A bound from hypervirial identities for a linear-plus-cubic potential on the line

(a) A particle on the line has H = −d²/dx² + V with V = |x|³/4 + |x|/4 (ħ²/2m = 1). E₀ is its lowest energy among odd states. Bound E₀ from below using only the relations between the moments of an eigenstate.
(b) As in (a), with V = |x|³/4 + |x|.
(c) As in (a), with V = |x|³/4 + 9|x|.

Bounds are rounded outwards (lower ones down, upper ones up). Gaps and percentages come from the rounded numbers as printed.

(a) Writing ψ = xf(|x|) makes f a radial function in 3 dimensions, with ∇²f = f″ + 2f′/x and weight x². Below, x stands for |x|.

In an eigenstate the commutator of H with xⁿ⁺¹ d/dx averages to zero. Eliminating f′² by the equation of motion leaves E⟨xⁿ⟩ = ⟨xⁿV + xⁿ⁺¹V′/(2n + 2)⟩ − (n(n − 1)/4)⟨xⁿ⁻²⟩. A combination of these reads E⟨w⟩ = ⟨wU⟩, and if its weight w(x) is positive then E ≥ inf U.

Here
  n = 1: E⟨x⟩ = ⟨7x⁴/16 + 5x²/16⟩
  n = 2: E⟨x²⟩ = ⟨3x⁵/8 + 7x³/24 − 1/2⟩
  n = 3: E⟨x³⟩ = ⟨11x⁶/32 + 9x⁴/32 − 3x/2⟩
The weight w = x³ − 17x²/5 + 3x = x(x − 17/10)² + 11x/100 gives wU = 11x⁶/32 − 51x⁵/40 + 51x⁴/32 − 119x³/120 + 15x²/16 − 3x/2 + 17/10, and
  x(5x² − 17x + 15)(U − 49/40) = 55x⁶/32 − 51x⁵/8 + 255x⁴/32 − 133x³/12 + 2041x²/80 − 207x/8 + 17/2 = (x − 4/5)²[x(x − 5/3)²(55x/32 + 101/48) + (5045/1536)(x − 2)² + 115x/1728 + 55/384] + 61x⁴/2560 + 1297x³/9600 ≥ 0
so E₀ ≥ 49/40 = 1.225.

Upper bound. The mean energy of any trial state is at least E₀. The state f = e^(−a²x²/2) has ⟨xⁿ⁺²⟩/⟨xⁿ⟩ = (n + 3)/(2a²) and ⟨x⟩ = 2/(√π·a), and kinetic energy 3a²/2. So ⟨H⟩ = 3a²/2 + 1/(√π·a³) + 1/(2√π·a), which has a minimum near a = 0.915, and a = 9/10 gives E₀ ≤ 243/200 + 1000/(729√π) + 5/(9√π) < 2.3024.

So 1.2250 ≤ E₀ ≤ 2.3024, a gap of 47% of the height above the bottom of the well. Numerically (uncertified) E₀ ≈ 2.29663. On the same scale the lower bound misses it by 47%, and the upper by 0.25%.

(b) Here
  n = 1: E⟨x⟩ = ⟨7x⁴/16 + 5x²/4⟩
  n = 2: E⟨x²⟩ = ⟨3x⁵/8 + 7x³/6 − 1/2⟩
  n = 3: E⟨x³⟩ = ⟨11x⁶/32 + 9x⁴/8 − 3x/2⟩
The weight w = x³ − 3x² + 12x/5 = x(x − 3/2)² + 3x/20 gives wU = 11x⁶/32 − 9x⁵/8 + 87x⁴/40 − 7x³/2 + 3x² − 3x/2 + 3/2, and
  x(5x² − 15x + 12)(U − 11/6) = 55x⁶/32 − 45x⁵/8 + 87x⁴/8 − 80x³/3 + 85x²/2 − 59x/2 + 15/2 = (x − 3/2)²[(x − 2/3)²(55x²/32 + 175x/96 + 2791/384) + 127x/1728 + 89/864] + 217x²/1536 + 81x/256 ≥ 0
so E₀ ≥ 11/6 > 1.8333.

Upper bound. The state f = e^(−a²x²/2) has ⟨xⁿ⁺²⟩/⟨xⁿ⟩ = (n + 3)/(2a²) and ⟨x⟩ = 2/(√π·a), and kinetic energy 3a²/2. So ⟨H⟩ = 3a²/2 + 1/(√π·a³) + 2/(√π·a), which has a minimum near a = 0.985, and a = 1 gives E₀ ≤ 3/2 + 1/√π + 2/√π = 3/2 + 3/√π < 3.1926.

So 1.8333 ≤ E₀ ≤ 3.1926, a gap of 43% of the height above the bottom of the well. Numerically (uncertified) E₀ ≈ 3.19078. On the same scale the lower bound misses it by 43%, and the upper by 0.057%.

(c) Here
  n = 1: E⟨x⟩ = ⟨7x⁴/16 + 45x²/4⟩
  n = 2: E⟨x²⟩ = ⟨3x⁵/8 + 21x³/2 − 1/2⟩
  n = 3: E⟨x³⟩ = ⟨11x⁶/32 + 81x⁴/8 − 3x/2⟩
The weight w = x³ − 15x²/8 + x = x(x − 1)² + x²/8 gives wU = 11x⁶/32 − 45x⁵/64 + 169x⁴/16 − 315x³/16 + 45x²/4 − 3x/2 + 15/16, and
  x(8x² − 15x + 8)(U − 13/2) = 11x⁶/4 − 45x⁵/8 + 169x⁴/2 − 419x³/2 + 375x²/2 − 64x + 15/2 = (x − 1)²[(11/4)x²(x − 1/44)² + (2401/30)(x − 15/49)² + 15473x²/10560] + 21x³/8 + x²/2 ≥ 0
so E₀ ≥ 13/2 = 6.5.

Upper bound. The state f = e^(−a²x²/2) has ⟨xⁿ⁺²⟩/⟨xⁿ⟩ = (n + 3)/(2a²) and ⟨x⟩ = 2/(√π·a), and kinetic energy 3a²/2. So ⟨H⟩ = 3a²/2 + 1/(√π·a³) + 18/(√π·a), which has a minimum near a = 1.54, and a = 3/2 gives E₀ ≤ 27/8 + 8/(27√π) + 12/√π < 10.313.

So 6.500 ≤ E₀ ≤ 10.313, a gap of 37% of the height above the bottom of the well. Numerically (uncertified) E₀ ≈ 10.2837. On the same scale the lower bound misses it by 37%, and the upper by 0.28%.